Nine particles with a nuclear force without exchange: the lowest level of each permutation symmetry

Nine particles of equal mass move in the three-dimensional continuum at zero total momentum, with H = Σpᵢ²/2m + Σv(rᵢⱼ) over 36 pairs and v(r) = −57 exp(−0.7r)/r. Units are MeV and fm, with ħ²/m = 41.47. Functions of their positions are sorted by Young diagrams, from the symmetric [9] to the antisymmetric [1,1,1,1,1,1,1,1,1]. Bound the bottom E of the spectrum for each diagram with at most four columns (as spin and isospin require of nucleons) and at most four rows. Which orderings follow?

Bounds are rounded outwards (lower ones down, upper ones up). Gaps come from the printed numbers.

Pairs. At zero total momentum H is the sum over pairs of ap² + v with a = 82.94/9 (Hall–Post), so an even pair is above that operator's lowest even level, and an odd pair above its lowest odd one (0 if there is none). These are at least −54.22 and 0. On average, even pairs outnumber odd ones by the diagram's content, Σ(column − row).
Stars. H is also half the sum, over each choice of a central particle, of the others moving independently around it in ap² + v with a = 41.47/8 (Lévy-Leblond). They must fill its levels as if each column of the diagram were one kind of fermion. Let Fₙ be the sum of the lowest n states; labels such as 1p count the levels within a partial wave. A column of length n then contributes [(9 − n)Fₙ + nFₙ₋₁]/2. The lowest states are at or above −120.33 (1s), −11.44 (2s) and −9.91 (1p ×3).
diagram | content | even, odd pairs | pairs: E ≥
[4,4,1] | 6 | 21, 15 | −1139
[4,3,2] | 3 | 19.5, 16.5 | −1058
[4,3,1,1] | 1 | 18.5, 17.5 | −1004
[4,2,2,1] | −1 | 17.5, 18.5 | −949
[3,3,3] | 0 | 18, 18 | −976
[3,3,2,1] | −3 | 16.5, 19.5 | −895
[3,2,2,2] | −6 | 15, 21 | −814
Stars beat pairs for none of these; for [3,2,2,2] they give 5 F₄ + 4 F₃ + 4 F₁ ≥ −1806.

Upper bounds come from one determinant for each column, a product that has exactly that symmetry because the columns fill nested sets of oscillator orbitals, the lowest being exp(−r²/2s), filled in the order x, y, z, xx, xy, xz, yy, …. With Q quanta, their internal kinetic energy is 41.47(Q + 12)/2s, and their potential energy is a sum of Talmi integrals Iₖ, the means of v in the densities r²ᵏ exp(−r²/2s). The gap to the best lower bound is relative to the size of the lower bound.
diagram | Q | ⟨V⟩ | s | E ≤ | gap
[4,4,1] | 5 | (75/4)I₀ + 12I₁ + (21/4)I₂ | 0.382 | −260 | 77%
[4,3,2] | 5 | (35/2)I₀ + (29/2)I₁ + 4I₂ | 0.393 | −243 | 77%
[4,3,1,1] | 5 | (67/4)I₀ + 16I₁ + (13/4)I₂ | 0.4 | −232 | 77%
[4,2,2,1] | 5 | 16I₀ + (35/2)I₁ + (5/2)I₂ | 0.407 | −222 | 77%
[3,3,3] | 6 | 15I₀ + 15I₁ + 6I₂ | 0.536 | −134 | 86%
[3,3,2,1] | 6 | (55/4)I₀ + (35/2)I₁ + (19/4)I₂ | 0.556 | −120 | 87%
[3,2,2,2] | 6 | (51/4)I₀ + (39/2)I₁ + (15/4)I₂ | 0.573 | −109 | 87%

What follows. The bounds order 0 of the 21 pairs of diagrams.